Handy–Bessis bounds for a linear rotor in the potential 4 cos³θ − 5 cos⁶θ, with M = 1

A linear rigid rotor at an angle θ to a field has H = J² + V, with V = 4 cos³θ − 5 cos⁶θ, in units of its rotational constant. Its angular momentum about the field is M = 1, and J is not truncated. Bound the lowest level of this sector, E₀.

Bounds, including derived ones, are rounded outwards (lower ones down, upper ones up). Widths and widening factors come from the printed numbers, and keep two significant digits.

Let z = cos θ, with a prime for d/dz. The lowest state has no node, so μₜ = ∫zᵗ Gψ dz, with G = (1 − z²)^(1/2), are the moments of a positive measure. For a test function Gh, (H − E)Gh = GR with
  R = (z² − 1)h″ + 4zh′ + (−5z⁶ + 4z³ + 2 − E)h.
At E = E₀, ∫GRψ dz = 0. Taking h = zᵗ gives
  −5μₜ₊₆ + 4μₜ₊₃ + [(t + 1)(t + 2) − E]μₜ − t(t − 1)μₜ₋₂ = 0
With μ₀ = 1, in terms of E, μ₁, μ₂, μ₃, μ₄ and μ₅,
  μ₆ = 0.4 − 0.2E + 0.8μ₃
  μ₇ = 1.2μ₁ − 0.2Eμ₁ + 0.8μ₄
  μ₈ = −0.4 + 2.4μ₂ − 0.2Eμ₂ + 0.8μ₅
  μ₉ = 0.32 − 0.16E − 1.2μ₁ + 4.64μ₃ − 0.2Eμ₃

Their Hankel matrix must be positive, also when weighted by 1 − z². For instance,
  μ₄μ₆ − μ₅² = 0.4μ₄ − 0.2Eμ₄ + 0.8μ₃μ₄ − μ₅² ≥ 0
Where that fails, some h has R > 0, which the integral above forbids at E₀. At E = 0.5,
  h = z⁴ − 0.2z + 1
  h′ = 4z³ − 0.2
  h″ = 12z²
  R = −5z¹⁰ + 5z⁷ − 5z⁶ + 28.7z⁴ + 4z³ − 12z² − 1.1z + 1.5
R is positive for −1 < z < 1, with minimum 0.087 at z ≈ 0.437. As h > 0 too, the local energy E + R/h exceeds E, and E₀ > 0.5 (Barta).
At E = 1.48,
  h = z⁸ − z⁷ + 0.6z⁶ − 0.5z⁵ + 1.9z⁴ − 2.54z³ + 1.97z² − 3.31z + 7.72
  h′ = 8z⁷ − 7z⁶ + 3.6z⁵ − 2.5z⁴ + 7.6z³ − 7.62z² + 3.94z − 3.31
  h″ = 56z⁶ − 42z⁵ + 18z⁴ − 10z³ + 22.8z² − 15.24z + 3.94
  R = −5z¹⁴ + 5z¹³ − 3z¹² + 6.5z¹¹ − 13.5z¹⁰ + 15.1z⁹ + 76.67z⁸ − 46.37z⁷ − 72.048z⁶ + 29.62z⁵ + 22.948z⁴ − 6.1608z³ − 2.0756z² + 0.2788z + 0.0744
R is positive for −1 < z < 1, with minimum 0.0046 at z ≈ 0.314. Also h > 0, so E₀ > 1.48.
At E = 3.4,
  h = −1
  h′ = 0
  h″ = 0
  R = 5z⁶ − 4z³ + 1.4
R is positive for −1 < z < 1, with minimum 0.60 at z ≈ 0.737. Here h < 0, so the local energy E + R/h is below E, and E₀ < 3.4.
At E = 1.58,
  h = −z⁶ + z⁵ − z⁴ + 1.7z³ − 1.3z² + 2.5z − 5.7
  h′ = −6z⁵ + 5z⁴ − 4z³ + 5.1z² − 2.6z + 2.5
  h″ = −30z⁴ + 20z³ − 12z² + 10.2z − 2.6
  R = 5z¹² − 5z¹¹ + 5z¹⁰ − 12.5z⁹ + 10.5z⁸ − 16.5z⁷ − 19.12z⁶ + 35.22z⁵ + 11.58z⁴ − 11.486z³ − 1.546z² + 0.85z + 0.206
R is positive for −1 < z < 1, with minimum 0.072 at z ≈ −0.203. Here h < 0, so the local energy E + R/h is below E, and E₀ < 1.58.
The table has the best bounds found as more moments are used, each with an exactly checked h. Diagonalization guides the search for E. The interval's width is relative to the first excitation energy in this sector, E₁ − E₀ ≈ 3.58.

moments up to | matrix size | E₀ | width | seconds
z⁶ | 4 | [−7.1, 2.9] | 2.8 | 0.04
z⁸ | 5 | [−1.7, 2.2] | 1.1 | 0.04
z¹⁰ | 6 | [0.8, 1.68] | 0.25 | 0.04
z¹² | 7 | [1.39, 1.56] | 0.047 | 0.05
z¹⁴ | 8 | [1.482, 1.505] | 0.0064 | 0.06
z¹⁶ | 9 | [1.4945, 1.4972] | 7.5×10⁻⁴ | 0.07
z²⁰ | 11 | [1.496073, 1.496101] | 7.8×10⁻⁶ | 0.1
z²⁴ | 13 | [1.49608848, 1.49608866] | 5.0×10⁻⁸ | 0.2

With moments up to z¹²: leaving out the matrix weighted by 1 − z² widens the interval to [−61.8, 1.56], by a factor of 370.

E₀ is concave in the coefficient of z³ in V, with slope ⟨z³⟩. The same method gives E₀ ≥ 1.5514112 at 3.5 and E₀ ≥ 1.4332585 at 4.5. The chords to E₀ ≤ 1.49608866 at 4 put ⟨z³⟩ in [−0.126, −0.110], and diagonalization gives −0.118.

Perturbation theory about the free rotor multiplies its lowest state by 1 + h₁ + h₂ + …, with
  h₁ = (−252z + 90z² − 168z³ + 75z⁴ + 70z⁶)/756
Its partial sums, of the terms as rounded, compare with the best bounds on E₀ as follows.

order | energy term | sum | (sum − nearer bound)/(E₁ − E₀)
0 and 1 | 37/21 ≈ 1.761905 | 1.761905 | 0.074
2 | ≈ −0.183437 | 1.578468 | 0.023
3 | ≈ −0.060231 | 1.518237 | 0.0062
4 | ≈ −0.018404 | 1.499833 | 0.0010
5 | ≈ −0.004163 | 1.495670 | −1.2×10⁻⁴
6 | ≈ −0.000266 | 1.495404 | −1.9×10⁻⁴

Let E* be the lowest level for M = 2. With test functions (1 − z²) h,
  R = (z² − 1)h″ + 6zh′ + (−5z⁶ + 4z³ + 6 − E)h
  −5μₜ₊₆ + 4μₜ₊₃ + [(t + 2)(t + 3) − E]μₜ − t(t − 1)μₜ₋₂ = 0
  μ₆ = 1.2 − 0.2E + 0.8μ₃
  μ₇ = 2.4μ₁ − 0.2Eμ₁ + 0.8μ₄
  μ₈ = −0.4 + 4μ₂ − 0.2Eμ₂ + 0.8μ₅
At E = 5.79,
  h = z⁶ − 0.5z⁵ + 0.6z⁴ − 1.2z³ + 0.64z² − 1.2z + 6.3
  h′ = 6z⁵ − 2.5z⁴ + 2.4z³ − 3.6z² + 1.28z − 1.2
  h″ = 30z⁴ − 10z³ + 7.2z² − 7.2z + 1.28
  R = −5z¹² + 2.5z¹¹ − 3z¹⁰ + 10z⁹ − 5.2z⁸ + 8.4z⁷ + 29.91z⁶ − 22.545z⁵ − 13.074z⁴ + 6.148z³ + 1.8944z² − 0.252z + 0.043
R is positive for −1 < z < 1, with minimum 0.036 at z ≈ 0.0545. Also h > 0, so E* > 5.79.
At E = 5.9,
  h = −z⁴ + 2z³ − 0.6z² + 1.8z − 10.6
  h′ = −4z³ + 6z² − 1.2z + 1.8
  h″ = −12z² + 12z − 1.2
  R = 5z¹⁰ − 10z⁹ + 3z⁸ − 13z⁷ + 61z⁶ − 2.4z⁵ − 28.9z⁴ + 5.8z³ + 3.54z² − 1.02z + 0.14
R is positive for −1 < z < 1, with minimum 0.072 at z ≈ 0.138. Here h < 0, so the local energy E + R/h is below E, and E* < 5.9.
Moments up to z²⁴ put E* in [5.83039482, 5.83039485], and E* − E₀ in [4.33430616, 4.33430637].